Moment hierarchy for the spin-1/2 XXZ model on the simple cubic lattice with third-neighbour bonds, J = (1, 0.5), Δ = 0.5

Spins 1/2 with Pauli matrices X, Y, Z sit on the infinite simple cubic lattice with third-neighbour bonds. Its 3D cell has one site (A), and A(1,0,0) is A shifted by (1,0,0) cells. Each cell's seven bonds form two symmetry classes:
class 1, J₁ = 1: A–A(1,0,0), A–A(0,1,0), A–A(0,0,1) (first neighbours, making a connected net)
class 2, J₂ = 0.5: A–A(1,1,1), A–A(1,1,−1), A–A(1,−1,1), A–A(1,−1,−1) (third neighbours, making separate nets)
H = Σ J (XᵢXⱼ + YᵢYⱼ + Δ ZᵢZⱼ) counts each bond once, with Δ = 0.5. Bound the ground-state energy per site, e.

Bounds and proved ranges are rounded outwards (lower ends down, upper ends up). Gaps and percentages come from the printed numbers.

Let t₁, t₂ be the means of ⟨XX + YY⟩ over each class and z₁, z₂ those of ⟨ZZ⟩ over each class. Then e = 3t₁ + 2t₂ + 1.5 z₁ + z₂. Averaged over spin rotations about z, a bond has ⟨XX⟩ = ⟨YY⟩ = t/2. Squares give a first bound. Products are symmetrized, so that anticommuting strings cancel, and a string outside H is bounded by ±1.
Call A site 0 and A(1,0,0), A(−1,0,0), A(0,1,0), A(0,−1,0), A(0,0,1), A(0,0,−1), A(1,1,1), A(1,1,−1), A(1,−1,1), A(1,−1,−1), A(−1,1,1), A(−1,1,−1), A(−1,−1,1), A(−1,−1,−1) sites 1 to 14, with T₁ = X₀X₁+X₀X₂+X₀X₃+X₀X₄+X₀X₅+X₀X₆+Y₀Y₁+Y₀Y₂+Y₀Y₃+Y₀Y₄+Y₀Y₅+Y₀Y₆, T₂ = X₀X₇+X₀X₈+X₀X₉+X₀X₁₀+X₀X₁₁+X₀X₁₂+X₀X₁₃+X₀X₁₄+Y₀Y₇+Y₀Y₈+Y₀Y₉+Y₀Y₁₀+Y₀Y₁₁+Y₀Y₁₂+Y₀Y₁₃+Y₀Y₁₄, T₃ = Z₀Z₁+Z₀Z₂+Z₀Z₃+Z₀Z₄+Z₀Z₅+Z₀Z₆ and T₄ = Z₀Z₇+Z₀Z₈+Z₀Z₉+Z₀Z₁₀+Z₀Z₁₁+Z₀Z₁₂+Z₀Z₁₃+Z₀Z₁₄. For V = 15.6 + T₁ + 0.5 T₂ + 0.6 T₃ + 0.3 T₄,
  0 ≤ V² = 243.36 + 31.2 T₁ + 15.6 T₂ + 18.72 T₃ + 9.36 T₄ + T₁² + T₁T₂ + 1.2 T₁T₃ + 0.6 T₁T₄ + 0.25 T₂² + 0.6 T₂T₃ + 0.3 T₂T₄ + 0.36 T₃² + 0.36 T₃T₄ + 0.09 T₄².
On average T₁ = 6t₁, T₂ = 8t₂, T₃ = 6z₁, T₄ = 8z₂, T₁² ≤ 72 − 12z₁, T₁T₂ ≤ 96, T₁T₃ = −6t₁, T₁T₄ = 0, T₂² ≤ 128 − 16z₂, T₂T₃ = 0, T₂T₄ = −8t₂, T₃² ≤ 36, T₃T₄ ≤ 48 and T₄² ≤ 64, so 180t₁ + 122.4 t₂ + 100.32 z₁ + 70.88 z₂ ≥ −479.36.
Multiplying by 0.01495 gives e ≥ −7.16644 + R, with the remainder R = 0.309 t₁ + 0.17012 t₂ + 0.00022 z₁ − 0.05966 z₂ (rounded away from zero). Since t₁ ≥ −2, t₂ ≥ −2, z₁ ≥ −1 and z₂ ≤ 1, R ≥ −1.01812. So e ≥ −8.1846.

Any state bounds e from above. These repeat a unit along the given cell vectors, perhaps with commuting or disjoint gates on top, so that interval arithmetic can evaluate them on the infinite lattice.
optimized unit | repeated by | e ≤
two unentangled spins | (1,1,0) (1,0,1) (0,1,1) | −5 + 10⁻⁶
two spins with 14 commuting gates exp(−iθSᶻSᶻ), one a bond, in local axes | (1,1,0) (1,0,1) (0,1,1) | −5.2403
one 16-site cluster | (2,−2,0) (1,1,2) (1,1,−2) | −5.1225
one 16-site cluster joined by four 4-site gates | (2,−2,0) (1,1,2) (1,1,−2) | −5.1772

The matrix ⟨P†Q⟩ over any list of operators is positive semidefinite in every state. A ground state averaged over symmetries keeps its energy, so entries can be equated under translations and 48 point operations, and many vanish or coincide by spin symmetries and time reversal. Optimizing over the remaining entries, or moments, is a semidefinite program, whose dual certificate is verified in interval arithmetic. The list is centred on A, with 1 included, and reach is the sum of an operator's sites' distances from the centre, in bonds. For example, with A, A(1,0,0), A(1,1,1), A(−1,0,0) as sites 0 to 3, the matrix's real part includes
P \ Q | X₀ | X₁ | X₂ | iZ₀Y₂ | iZ₀Y₃
X₀ | 1 | (1/2)t₁ | (1/2)t₂ | (1/2)t₂ | (1/2)t₁
X₁ | (1/2)t₁ | 1 | ⟨X₁X₂⟩ | 0 | 0
X₂ | (1/2)t₂ | ⟨X₁X₂⟩ | 1 | −z₂ | 0
iZ₀Y₂ | (1/2)t₂ | 0 | −z₂ | 1 | ⟨Y₂Y₃⟩
iZ₀Y₃ | (1/2)t₁ | 0 | 0 | ⟨Y₂Y₃⟩ | 1

rung | operators added (how many) | moments | e ≥ | relative gap to −5.2403 | uncertified t₁, t₂, z₁, z₂ | seconds
1 | X, Y, Z to reach 1 (45); H's own bond strings to reach 1 (42) | 14 | −5.9375 | 13% | −1.04, −0.99, −0.36, −0.31 | <0.1
2 | X, Y, Z to reach 3 (705) | 142 | −5.9375 | 13% | −1.04, −0.99, −0.36, −0.31 | 1
3 | other Pauli strings on bonds to reach 1 (84) | 142 | −5.3939 | 2.9% | −1.06, −1.00, −0.11, −0.06 | 2

Starting from rung 3's −5.3939, each group of operators is either dropped or extended by one shell:
operators | e ≥ if dropped | next reach (how many) | moments | e ≥ if extended
X, Y, Z | −5.9375 | not run | – | –
H's own bond strings | −5.3939 | not run | – | –
other Pauli strings on bonds | −5.9375 | not run | – | –

Rung 3 raises the −8.1846 worked out above to −5.3939, with a separate certificate that isn't printed. So −5.3939 ≤ e ≤ −5.2403, which is 0.2403 to 0.3939 below the unentangled state's −5. Quantum Monte Carlo on 1000 sites at temperature 1/10 gives an uncertified −5.2660 ± 0.0015, 83% of the way from the lower bound to the upper. Minimizing and maximizing a mean under rung 3 and e ≤ −5.2403 bounds it too.
symmetry-averaged mean | rung 3, uncertified | best trial state | proved range
t₁ | −1.056 | −1.036 | −1.079 to −0.951
t₂ | −1.000 | −0.989 | −1.057 to −0.870
z₁ | −0.110 | −0.079 | not run
z₂ | −0.061 | −0.037 | −0.200 to 0.022
XX on A–A(1,1,0) (2 steps) | 0.503 | not run | 0.436 to 0.566
XX on A–A(2,0,0) (2 steps) | 0.502 | not run | 0.404 to 0.575
XX on A–A(2,1,0) (3 steps) | −0.491 | not run | −0.532 to −0.410
XX on A–A(3,0,0) (3 steps) | −0.494 | not run | not run

At other values of Δ, rung 3 and a state with commuting gates, its repeating unit and angles chosen afresh for each row, give these bounds, beside the rung's uncertified means:
Δ | e ≥ | e ≤ | relative gap | t₁ | t₂ | z₁ | z₂ | XX on A–A(1,1,0)
−0.1 | −5.1804 | −5.0879 | 1.8% | −1.06 | −1.02 | −0.08 | −0.04 | 0.50
0.1 | −5.2447 | −5.1308 | 2.2% | −1.06 | −1.02 | −0.08 | −0.04 | 0.51
0.3 | −5.3131 | −5.1817 | 2.5% | −1.06 | −1.01 | −0.09 | −0.04 | 0.51
0.7 | −5.4998 | −5.3065 | 3.6% | −1.03 | −0.97 | −0.15 | −0.10 | 0.51
0.9 | −5.6806 | −5.3799 | 5.6% | −0.93 | −0.87 | −0.27 | −0.23 | 0.49
1.3 | −6.9042 | −6.8283 | 1.1% | −0.24 | −0.15 | −0.91 | −0.90 | 0.06